Choosing N-representability conditions beyond P, Q and G: 6 electrons in 7 orbitals of the molecule C=NN1CC1

The molecule C₃H₆N₂ (SMILES C=NN1CC1, with its heavy atoms numbered from the left). Bond lengths in Å: C1–N2 1.26; C1–H7 1.08. We keep 6 electrons in 7 localized RHF/6-31G orbitals, and freeze the other 32. Filled in the mean field: 1 = σ(C1–H7), 2 = sp(N2), 3 = π(C1–N2). Empty: 4 = π*(C1–N2), 5 = σ*(C1–H7), 6 = outer sp(N2), 7 = outer π(C1–N2). Outer orbitals lie beyond the valence shells.

H = Σ h_pq E_pq + ½ Σ (pq|rs)(E_pq E_rs − δ_qr E_ps), where E_pq = a_p†a_q + b_p†b_q, and a and b annihilate up and down electrons. Our bounds are for this finite model, defined by these rounded integrals, with h_pq = h_qp, (pq|rs) = (qp|rs) = (rs|pq) and all others zero. Repulsion integrals under 12 were replaced by their mean field. All energies are in millihartree.
h11 = −2703, h22 = −2769, h33 = −2592, h44 = −2309, h55 = −1778, h66 = −1433, h77 = −1436, h12 = −27, h13 = −4, h15 = −210, h16 = 23, h23 = 5, h25 = 2, h26 = 371, h34 = 152, h37 = 385, h45 = 9, h46 = −10, h47 = −65, h56 = 9, h67 = 10
(11|11) = 698, (11|22) = 280, (11|33) = 381, (11|44) = 400, (11|55) = 645, (11|66) = 271, (11|77) = 342, (22|22) = 767, (22|33) = 468, (22|44) = 489, (22|55) = 279, (22|66) = 623, (22|77) = 430, (33|33) = 492, (33|44) = 498, (33|55) = 375, (33|66) = 406, (33|77) = 436, (44|44) = 526, (44|55) = 394, (44|66) = 419, (44|77) = 445, (55|55) = 647, (55|66) = 268, (55|77) = 340, (66|66) = 560, (66|77) = 389, (77|77) = 414
(13|13) = 19, (14|14) = 25, (15|15) = 158, (23|23) = 34, (24|24) = 42, (26|26) = 135, (27|27) = 13, (34|34) = 155, (35|35) = 12, (36|36) = 12, (37|37) = 68, (45|45) = 17, (46|46) = 13, (47|47) = 79, (67|67) = 31
(11|12) = −12, (11|16) = −23, (11|25) = 18, (11|26) = −15, (11|34) = 101, (11|37) = −63, (11|47) = −57, (22|15) = 36, (22|25) = −38, (22|26) = −172, (22|34) = −166, (22|37) = −87, (22|47) = 91, (22|56) = 13, (33|15) = 76, (33|26) = −85, (33|34) = −37, (33|37) = −85, (33|47) = 20, (44|15) = 86, (44|26) = −103, (44|34) = −36, (44|37) = −109, (44|47) = 21, (55|15) = −12, (55|16) = −21, (55|25) = 21, (55|26) = −18, (55|34) = 95, (55|37) = −67, (55|47) = −58, (66|15) = 27, (66|25) = −29, (66|26) = −105, (66|34) = −124, (66|37) = −62, (66|47) = 65, (77|15) = 64, (77|26) = −69, (77|34) = −36, (77|37) = −66, (77|47) = 16
(13|14) = 21, (13|35) = 13, (13|45) = 15, (14|35) = 15, (14|45) = 18, (14|57) = −13, (15|34) = 34, (15|37) = −35, (15|47) = −32, (23|24) = −36, (23|67) = 27, (24|46) = −13, (24|67) = −29, (25|26) = 12, (25|34) = 17, (26|34) = 64, (26|37) = 54, (26|47) = −57, (26|56) = −13, (27|36) = 12, (27|46) = −12, (34|37) = 13, (34|47) = −93, (35|45) = 14, (37|47) = −12

How cheaply can we bound the energy E of the lowest singlet to within 0.7? The variational 2-RDM (two-electron reduced density matrix) lower bound, or bootstrap, is a semidefinite program. Its unknowns are the one- and two-body moments (expectation values), and it minimizes ⟨H⟩ under conditions that the true state meets. The moments that it finds, the minimizer, need not be those of any state. They can be taken real, and averaged over spin rotations. We start with the sum rules ⟨N⟩ = 6, ⟨E_pq N⟩ = 6⟨E_pq⟩ and ⟨S²⟩ = 0, and with ⟨O†O⟩ ≥ 0 for every O that removes two electrons (the P condition), adds two (Q) or moves one (G). At each step we try further conditions, going on to larger ones, up to a limit, if none gains much. We shortlist them by their results, and from that list keep the cheapest that meets the target, or else the cheapest that gains at least half as much as the best.

For orbital 1, say, α1 = a1†a1, β1 = b1†b1, α1′ = 1 − α1, n1 = E11, m1 = 2 − n1, S1 is its spin, and z1, s1 and d1 project on zero, single and double occupation. A configuration lists the number of electrons in each orbital. The upper bound comes from a trial state, here the lowest singlet eigenvector, at −9831.68. Its main configurations, with their weights rounded down, are 2220000 94.4%, 2202000 3.4%, 0220200 0.70%, 2111010 0.30%, 2020020 0.29%, 1211100 0.17%. Numbers are computed in floating point unless they are called proved. Proved bounds are rounded outwards. Unproved energies and gains can be off by 1 in their last digit, as we round them so that they add up. Working uses the printed numbers, an expectation value given without working uses the unrounded moments, and a 0 may be a small number rounded.

Step 1. P, Q and G give −9836.79, which leaves a gap of 5.11. We show a few of the moments, rounded, in units of 10⁻⁴. We mostly pick ones that differ a lot from the trial state's, or that a test below depends on.
moment | meaning | trial state | minimizer
d4 | π*(C1–N2) doubly occupied | 361 | 389
m1m2 | holes in σ(C1–H7) times holes in sp(N2) | 3 | 211
m1m3 | holes in σ(C1–H7) times holes in π(C1–N2) | 40 | 118
m1n5 | holes in σ(C1–H7) times electrons in σ*(C1–H7) | 322 | 391
m2n5 | holes in sp(N2) times electrons in σ*(C1–H7) | 7 | 186
S3·S4 | spin correlation of π(C1–N2) and π*(C1–N2) | −28 | −31
E51² | a pair from σ(C1–H7) to σ*(C1–H7) | −1709 | −1848
Against the trial state, the minimizer changes the terms of H that move no electrons by +6.9. Among the others, it saves most on moving a pair from σ(C1–H7) to σ*(C1–H7) (−2.2), then two electrons from sp(N2) and π(C1–N2) to π*(C1–N2) and σ*(C1–H7) (−1.9), then a pair from π(C1–N2) to π*(C1–N2) (−1.1).
With K = n4 + n5 + n6 + n7 electrons excited, ⟨K(K − 1)⟩/⟨K⟩ would be 1 for double excitations alone. It is 1.04 in the trial state and 1.60 in the minimizer, whose excitations come in larger bunches.

Erdahl's T1 condition is ⟨O†O + OO†⟩ ≥ 0 for any sum O of products of three annihilators. The three-body terms cancel. T2 is like T1, but for products of a creator followed by two annihilators. The negative eigenvalues of the whole T1 matrix, over spin orbitals, add up to −1224 in those units, with most weight on products of the orbitals 134 (9%), 234 (9%), 145 (9%) and 135 (6%). Those of T2 add up to −6650, led by 5†34 (3%), 3†15 (3%), 4†34 (3%) and 1†25 (3%).

To find the numbered tests, we scan thousands of simple inequalities at the minimizer, and pick a few that it breaks, favouring short ones with a large estimated gain. For contrast, we sometimes add one that it meets.

(1) An orbital that is empty or doubly occupied acts as a spin ½ (Anderson's pseudospin), which adding a pair flips. W = ¼[(n1 − 1)(n2 − 1) + (E12² + E21²)] is a product of the pseudospins of σ(C1–H7) and sp(N2). It is ¼ or −¾ if neither is singly occupied, and otherwise 0. So W ≤ ¼(1 − s2).
⟨¼(1 − s2) − W⟩ = ⟨¼ m1 + ½ z2 − ¼ m1m2 − ½ E21²⟩ = ¼(206) + ½(58) − ¼(211) − ½(11) = 22.25, so it holds. The trial state gives 62.

(2) An odd number of electrons in π(C1–N2) leaves a net spin. With Y = m3 − 1 and T = S3 + 2 S4, Y + 2Tz is odd, so its square is at least 1, and averaging over rotations gives 3Y² + 4T² ≥ 3.
⟨Y²⟩ = ⟨1 − m3 + 2 z3⟩ = 10000 − 827 + 2(369) = 9911
⟨T²⟩ = ⟨¾ s3 + 3 s4 + 4 S3·S4⟩ = ¾(88) + 3(30) + 4(−31) = 32
⟨3Y² + 4T² − 3⟩ = 3(9911) + 4(32) − 30000 = −139, which is impossible. The trial state gives 187. Mixing in 139/326 ≈ 43% of the trial state would repair it, so alone it can close at most that much of the gap.

(3) This tests the amplitude for moving two electrons from σ(C1–H7) and π*(C1–N2) to π(C1–N2) and σ*(C1–H7) with the T2 operators u = E31a5, v = E45a5 and w = E13a5, writing (u,v) for ⟨u†v + vu†⟩.
(u,u) = ⟨m1 − ½ m1m3 − ½ m1n5 + ½ m3n5 − 2 S1·S3⟩ = 206 − ½(118) − ½(391) + ½(104) − 2(−1) = 5.5
(v,v) = ⟨½ n4 + d5 − ½ n4n5⟩ = ½(808) + 90 − ½(168) = 410
(w,w) = ⟨m3 − ½ m1m3 + ½ m1n5 − ½ m3n5 − 2 S1·S3⟩ = 827 − ½(118) + ½(391) − ½(104) − 2(−1) = 913.5
(u,v) = ⟨½ E31E54⟩ = ½(−293) = −146.5
(u,w) = ⟨E31²⟩ = 105
(v,w) = ⟨½ E13E54⟩ = ½(−36) = −18
For O = 8u + 3v − w, (O,O) = 64(5.5) + 9(410) + 913.5 + 48(−146.5) − 16(105) − 6(−18) = −3648.5, which is impossible. The trial state gives 1649.

T2′ extends T2 by letting each of its two squares add its own single annihilators, on any of the same orbitals, to O. Braces limit O to some orbitals. Three sets in braces give the orbitals for each of O's three factors. We can ask that a few orbitals have a positive reduced density matrix, with only the electron numbers and spins that the other orbitals can complete. Its higher moments are new unknowns, shared with any other condition on those orbitals.
A condition's cost is its number of Lagrange multipliers: one for an equation or inequality, and r(r + 1)/2 for each spin block with r rows, which makes 3724 for P, Q and G. Its least eigenvalue is that of its matrix at the current minimizer, in the moments' units, with a row for each distinct product of operators. Its gain is the rise in the bound when we add it and solve again. A density matrix has a row for each allowed state. Higher moments are chosen to make the least eigenvalue as large as possible, even where kept conditions share them.
To search for good orbitals for a type of condition, we estimate the gains of many choices, solve with up to three of the most promising, and list the best. Other candidates may just take the orbitals of a numbered test. In all we solve with 15 conditions, and list 7.
condition | cost | least eigenvalue | gain
(2) alone | 1 | – | 0.05
(3) with any coefficients | 6 | −51 | 0.23
T1 on {1,5,6} | 37 | −9.5 | 0.15
density matrix of {1,4,5} | 105 | −1.0 | 0.38
T2′ on {1,2,6}†{1}{5} | 111 | −7.1 | 0.13
T2 on {1,3,4}†{5}{1,3,5} | 141 | −28 | 0.75
T2 on {1,2,3}†{1,3}{4,5} | 378 | −25 | 0.79
We keep T2 on {1,3,4}†{5}{1,3,5}, and the gap falls to 4.36.

Step 2.
moment | meaning | trial state | minimizer
m1m2 | holes in σ(C1–H7) times holes in sp(N2) | 3 | 182
m1n6 | holes in σ(C1–H7) times electrons in outer sp(N2) | 2 | 128
m3n5 | holes in π(C1–N2) times electrons in σ*(C1–H7) | 44 | 133
n4n5 | electrons in π*(C1–N2) times electrons in σ*(C1–H7) | 34 | 141
E52E43 | electrons from sp(N2) to σ*(C1–H7) and from π(C1–N2) to π*(C1–N2) | −350 | −902
⟨K(K − 1)⟩/⟨K⟩ is 1.55, against 1.04 in the trial state.

The negative eigenvalues of T1 add up to −963, led by 135 (12%), 246 (11%), 234 (7%) and 145 (6%). Those of T2 add up to −5253, led by 4†15 (3%), 3†26 (3%), 2†15 (3%) and 4†34 (3%).

(4) This tests the amplitude for moving two electrons from σ(C1–H7) and π*(C1–N2) to π(C1–N2) and σ*(C1–H7) with the T2 operators u = E45a1, v = E41a5 and w = E31a1.
(u,u) = ⟨n5 + ½ m1n4 − ½ m1n5 − ½ n4n5 − 2 S4·S5⟩ = 38
(v,v) = ⟨n5 + ½ m1n4 − ½ m1n5 − ½ n4n5 − 2 S1·S4⟩ = 15
(w,w) = ⟨½ m3 + z1 − ½ m1m3⟩ = 444
(u,v) = ⟨−½ n5 − ¼ m1n4 + ¼ m1n5 + ¼ n4n5 + S1·S4 − S1·S5 + S4·S5⟩ = −7
(u,w) = ⟨½ E31E54⟩ = −144
(v,w) = ⟨−½ E31E54 − ½ E51E34⟩ = 73
For O = 3u − 2v + w, (O,O) = 9(38) + 4(15) + 444 − 12(−7) + 6(−144) − 4(73) = −226, which is impossible. The trial state gives 221.

(5) X = m1 − n5, or 2 less the electrons in σ(C1–H7) and σ*(C1–H7), takes integer values, so X² ≥ X.
⟨X⟩ = ⟨m1 − n5⟩ = 16
⟨X²⟩ = ⟨m1 + n5 + 2 z1 + 2 d5 − 2 m1n5⟩ = 23
⟨½X(X − 1)⟩ = ½(23) − ½(16) = 3.5, so it holds. The trial state gives 6.6.

(6) An odd number of electrons in σ(C1–H7), π(C1–N2) and σ*(C1–H7) leaves a net spin. With Y = m1 + m3 − n5 − 1 and T = S1 + S3 + S5, Y + 2Tz is odd, so 3Y² + 4T² ≥ 3.
⟨Y²⟩ = ⟨1 − m1 − m3 + 3 n5 + 2 z1 + 2 z3 + 2 d5 + 2 m1m3 − 2 m1n5 − 2 m3n5⟩ = 10000 − 205 − 823 + 3(189) + 2(90) + 2(362) + 2(80) + 2(115) − 2(355) − 2(133) = 9857
⟨T²⟩ = ⟨¾ s1 + ¾ s3 + ¾ s5 + 2 S1·S3 + 2 S1·S5 + 2 S3·S5⟩ = ¾(25) + ¾(99) + ¾(30) + 2(−16) + 2(−10) + 2(0) = 63.5
⟨3Y² + 4T² − 3⟩ = 3(9857) + 4(63.5) − 30000 = −175, which is impossible. The trial state gives 28.6.

We solve with 27 conditions, and list 12.
condition | cost | least eigenvalue | gain
(6) alone | 1 | – | 0.19
T2 on {3,4}†{1}{1,5} | 24 | −6.8 | 0.10
T2 on {4,5,6}†{5}{1,3} | 99 | −9.0 | 0.12
density matrix of {1,3,5} | 105 | −0.53 | 0.23
density matrix of {2,3,6} | 105 | −1.2 | 0.24
T2′ on {1,4}†{5}{1,4} | 115 | −5.2 | 0.02
T1 on {1,3,4,5} | 220 | −15 | 0.48
T2 on {1,2,3}†{1,3}{4,5} | 378 | −15 | 0.19
T2′ on {2,3,6} | 606 | −14 | 0.20
T2′ on {1,2,5}†{1,5}{3,4} | 673 | −23 | 0.63
T1 on {1,2,3,4,5} | 875 | −23 | 1.00
density matrix of {1,3,4,5} | 902 | −0.67 | 0.94
We keep T2′ on {1,2,5}†{1,5}{3,4}, and the gap falls to 3.73.

Step 3.
moment | meaning | trial state | minimizer
m1m2 | holes in σ(C1–H7) times holes in sp(N2) | 3 | 203
m2n4 | holes in sp(N2) times electrons in π*(C1–N2) | 90 | 172
m2n5 | holes in sp(N2) times electrons in σ*(C1–H7) | 7 | 167
m2n6 | holes in sp(N2) times electrons in outer sp(N2) | 178 | 222
E62² | a pair from sp(N2) to outer sp(N2) | −1126 | −1226
⟨K(K − 1)⟩/⟨K⟩ is 1.60, against 1.04 in the trial state.

The negative eigenvalues of T1 add up to −882, led by 246 (9%), 234 (9%), 135 (7%) and 334 (6%). Those of T2 add up to −4978, led by 3†26 (3%), 4†15 (3%), 2†13 (3%) and 4†34 (3%).

(7) This tests the amplitude for moving two electrons from sp(N2) and π*(C1–N2) to π(C1–N2) and σ*(C1–H7) with the T1 operators u = a2b4a6 and v = b3a5a6.
(u,u) = ⟨α2β4α6 + α2′β4′α6′⟩ = ⟨½ m2 − ¼ m2n4 − ¼ m2n6 + ¼ n4n6 − ⅓ S2·S4 + ⅓ S2·S6 − ⅓ S4·S6⟩ = ½(170) − ¼(172) − ¼(222) + ¼(74) − ⅓(7) + ⅓(−35) − ⅓(1) ≈ −9.3, which is already impossible
(v,v) = ⟨β3α5α6 + β3′α5′α6′⟩ = ⟨½ m3 − ¼ m3n5 − ¼ m3n6 + ¼ n5n6 − ⅓ S3·S5 − ⅓ S3·S6 + ⅓ S5·S6⟩ = ½(800) − ¼(113) − ¼(65) + ¼(116) − ⅓(2) − ⅓(4) + ⅓(5) ≈ 384
(u,v) = ⟨−a5†b3†b4a2⟩ = ⟨−⅙ E32E54 − ⅓ E52E34⟩ = −⅙(−48) − ⅓(136) ≈ −37
For O = 10u + v, (O,O) = 100(−9.3) + 384 + 20(−37) = −1286, which is impossible. The trial state gives 215.

We solve with 25 conditions, and list 11.
condition | cost | least eigenvalue | gain
(7) with any coefficients | 3 | −13 | 0.18
T1 on {6}{2,3}{4,5} | 46 | −16 | 0.19
density matrix of {2,3,6} | 105 | −1.3 | 0.29
T1 on {2,3,4,6} | 220 | −14 | 0.24
T2 on {1,4}†{1,5}{3,4,5} | 308 | −15 | 0.17
T2′ on {2,3,6} | 606 | −15 | 0.25
T2′ on {2,3,4,5}†{6}{2,3,5,6} | 819 | −18 | 0.38
T1 on {1,2,3,4,5} | 875 | −24 | 0.59
T2 on {1,3,4,5}†{4,5}{1,2,3,4,5} | 2486 | −18 | 0.34
T1 on {2,3,4,5,6,7} | 2695 | −27 | 1.52
T2′ on {1,2,3,4,5}†{1,4}{1,2,4,5} | 2810 | −14 | 0.47
We keep T1 on {2,3,4,5,6,7}, and the gap falls to 2.21.

Step 4. The unit is now 10⁻⁵.
moment | meaning | trial state | minimizer
m1n5 | holes in σ(C1–H7) times electrons in σ*(C1–H7) | 3221 | 3482
m2n5 | holes in sp(N2) times electrons in σ*(C1–H7) | 72 | 1299
n5n6 | electrons in σ*(C1–H7) times electrons in outer sp(N2) | 25 | 1224
E31² | a pair from σ(C1–H7) to π(C1–N2) | 558 | 1094
E41² | a pair from σ(C1–H7) to π*(C1–N2) | −2582 | −5464
Against the trial state, the minimizer changes the terms of H that move no electrons by +3.69. Among the others, it saves most on moving a pair from σ(C1–H7) to π*(C1–N2) (−0.72), then two electrons from sp(N2) and π(C1–N2) to π*(C1–N2) and σ*(C1–H7) (−0.72), then two electrons from σ(C1–H7) and π(C1–N2) to σ*(C1–H7) and outer π(C1–N2) (−0.64).
⟨K(K − 1)⟩/⟨K⟩ is 1.40, against 1.04 in the trial state.

The negative eigenvalues of T1 add up to −3875, led by 125 (12%), 135 (10%), 126 (7%) and 346 (6%). Those of T2 add up to −21564, led by 4†15 (4%), 3†15 (4%), 5†15 (4%) and 1†34 (3%).

(8) This tests the amplitude for moving a pair from σ(C1–H7) to π(C1–N2) with the T1 operators u = a1b1a5 and v = a3b3a5.
(u,u) = ⟨α1β1α5 + α1′β1′α5′⟩ = ⟨½ n5 + z1 − ½ m1n5⟩ = ½(1906) + 836 − ½(3482) = 48
(v,v) = ⟨α3β3α5 + α3′β3′α5′⟩ = ⟨½ n5 + z3 − ½ m3n5⟩ = ½(1906) + 3618 − ½(1138) = 4002
(u,v) = ⟨a3†b3†b1a1⟩ = ⟨½ E31²⟩ = ½(1094) = 547
For O = 8u − v, (O,O) = 64(48) + 4002 − 16(547) = −1678, which is impossible. The trial state gives 2364. So alone it can close at most 1678/4042 ≈ 42% of the gap.

Three-positivity is ⟨O†O⟩ ≥ 0 for every O with terms of degree one and three, with the three-body moments as new unknowns.
We solve with 9 conditions, and list 5.
condition | cost | least eigenvalue | gain
(8) alone | 1 | – | 0.02
T1 on {1,2,3,4,5} | 875 | −180 | 0.37
three-positivity on {1,4,5} | 1094 | −32 | 0.21
T2′ on {1,3,4,5}†{4,5}{1,3,5} | 1588 | −119 | 0.29
T1 on {1,2,3,4,5,7} | 2695 | −195 | 0.62
We keep T1 on {1,2,3,4,5}, and the gap falls to 1.84.

Step 5. The unit is now 10⁻⁴.
moment | meaning | trial state | minimizer
m1n6 | holes in σ(C1–H7) times electrons in outer sp(N2) | 2 | 123
n5n6 | electrons in σ*(C1–H7) times electrons in outer sp(N2) | 2 | 114
E41² | a pair from σ(C1–H7) to π*(C1–N2) | −258 | −454
E61n5 | an electron from σ(C1–H7) to outer sp(N2), times electrons in σ*(C1–H7) | 0 | 21
E52E43 | electrons from sp(N2) to σ*(C1–H7) and from π(C1–N2) to π*(C1–N2) | −350 | −569
⟨K(K − 1)⟩/⟨K⟩ is 1.33, against 1.04 in the trial state.

The negative eigenvalues of T1 add up to −249, led by 126 (12%), 115 (6%), 125 (6%) and 346 (6%). Those of T2 add up to −1624, led by 5†15 (4%), 1†15 (3%), 5†16 (3%) and 6†26 (3%).

(9) This tests the amplitude for moving an electron from σ(C1–H7) to outer sp(N2) with the T1 operators u = a1b1a5, v = a1a5b6, w = b1a5a6 and x = a3b3a5.
(u,u) = ⟨α1β1α5 + α1′β1′α5′⟩ = ⟨½ n5 + z1 − ½ m1n5⟩ = 7
(v,v) = ⟨α1α5β6 + α1′α5′β6′⟩ = ⟨½ m1 − ¼ m1n5 − ¼ m1n6 + ¼ n5n6 + ⅓ S1·S5 − ⅓ S1·S6 − ⅓ S5·S6⟩ = 9
(w,w) = ⟨β1α5α6 + β1′α5′α6′⟩ = ⟨½ m1 − ¼ m1n5 − ¼ m1n6 + ¼ n5n6 − ⅓ S1·S5 − ⅓ S1·S6 + ⅓ S5·S6⟩ = 18
(x,x) = ⟨α3β3α5 + α3′β3′α5′⟩ = ⟨½ n5 + z3 − ½ m3n5⟩ = 417
(u,v) = ⟨b6†b1α1′ − b6†b1α5⟩ = ⟨½ E61m1 − ⅓ E61n5 − ⅙ E51E65⟩ = −12
(u,w) = ⟨−a6†a1β1′ + a6†a1α5⟩ = ⟨−½ E61m1 + ⅙ E61n5 − ⅙ E51E65⟩ = 9
(u,x) = ⟨a3†b3†b1a1⟩ = ⟨½ E31²⟩ = 46
(v,w) = ⟨−a1†b6†b1a6⟩ = ⟨⅔ S1·S6⟩ = −4
(v,x) = ⟨−a1†b6†b3a3⟩ = ⟨−½ E13E63⟩ = 1
(w,x) = ⟨a6†b1†b3a3⟩ = ⟨½ E13E63⟩ = −1
For O = 9u + 6v − 2w − x, (O,O) = 81(7) + 36(9) + 4(18) + 417 + 108(−12) − 36(9) − 18(46) − 24(−4) − 12(1) + 4(−1) = −988, which is impossible. The trial state gives 497.

We solve with 14 conditions, and list 9.
condition | cost | least eigenvalue | gain
T1 on {5}{1,3}{1,3,6} | 42 | −9.6 | 0.05
T1 on {1,3,5,6} | 220 | −12 | 0.07
density matrix of {1,4,5,6} | 902 | −0.49 | 0.18
three-positivity on {1,5,6} | 1094 | −12 | 0.05
T2 on {1,2,5,6}†{1,5,6}{1,2,5,6} | 2130 | −18 | 0.04
T1 on {1,2,3,4,5,7} | 2695 | −5.6 | 0.25
T2′ on {1,4,5,6} | 2928 | −18 | 0.08
T2 on {1,2,3,4,6,7}†{1,2,5}{1,4,5} | 4236 | −9.7 | 0.22
all of T1 | 6958 | −15 | 0.63
We keep all of T1, and the gap falls to 1.21.

Step 6. The unit is now 10⁻⁵.
moment | meaning | trial state | minimizer
m1m2 | holes in σ(C1–H7) times holes in sp(N2) | 27 | 588
m1n6 | holes in σ(C1–H7) times electrons in outer sp(N2) | 21 | 467
m2n5 | holes in sp(N2) times electrons in σ*(C1–H7) | 72 | 690
E43² | a pair from π(C1–N2) to π*(C1–N2) | −36430 | −36690
E72E63 | electrons from sp(N2) to outer π(C1–N2) and from π(C1–N2) to outer sp(N2) | 1744 | 669

The whole T1 matrix has hardly any negative part. The negative eigenvalues of T2 add up to −3524, led by 5†15 (4%), 6†26 (4%), 4†15 (4%) and 6†37 (3%).

(10) The spin of outer π(C1–N2) can't pair fully with π(C1–N2) and outer sp(N2) at once. They have spin j ≤ 1, and its product with a spin ½ is at least −(j + 1)/2. So S7·(S3 + S6) ≥ −s7.
⟨s7 + S3·S7 + S6·S7⟩ = 308 + (−220) + (−72) = 16, so it holds. The trial state gives 60.

We solve with 14 conditions, and list 10.
condition | cost | least eigenvalue | gain
T1 on {1,2,3,4,6} | 875 | 10 | 0.00
density matrices of {1,3,4,5} and {2,3,6,7} | 1804 | −0.76 | 0.20
T1 on {1,2,3,4,5,7} | 2695 | 0.38 | 0.00
three-positivity on {2,3,6,7} | 5732 | −22 | 0.16
T2′ on {2,4,6,7}†{2,3,5}{2,4,6,7} | 6450 | −26 | 0.13
T2 on {2,3,4,6,7}†{2,6,7}{1,3,4,5,6,7} | 15730 | −34 | 0.24
T2′ on {2,4,5,6,7}†{2,3,4,5}{2,3,4,5,6,7} | 17363 | −43 | 0.28
three-positivity on {2,3,4,6,7} | 21330 | −40 | 0.39
T2′ on {2,3,4,5,6,7} | 30201 | −93 | 0.52
T2 on {2,3,4,5,6,7}†{2,3,4,5,7}{1,2,3,4,5,6,7} | 43845 | −56 | 0.46
The last addition has cut the gain of T1 on {1,2,3,4,5,7} from 0.25 to 0.00. We keep T2′ on {2,3,4,5,6,7}, and the gap falls to 0.69.

These six additions cost 41543, and meet the target. Leaving out each addition in turn would lose 0.00, 0.00, 0.00, 0.00, 0.22 and 0.52. So T1 on {2,3,4,5,6,7}, the costliest that the target can spare, could now be dropped, which would save 2695 and leave a gap of 0.69. For comparison, P, Q and G would leave 1.23 with all of T1 at a cost of 6958, or 0.11 with all of T2′ at a cost of 74781.

For the conditions that we kept, the Lagrange multipliers write H as a constant plus terms with nonnegative expectation values (a sum-of-squares certificate, too long to print). Rounding them and the trial state, checking in exact arithmetic and rounding the result outwards proves −9832.38 ≤ E ≤ −9831.68.
Evaluating the certificate in the trial state shows where the remaining gap is, rounded so as to add up: 0.02 in P, 0.29 in G, 0.16 in all of T1 and 0.22 in T2′ on {2,3,4,5,6,7}. The other conditions have under 0.01 each.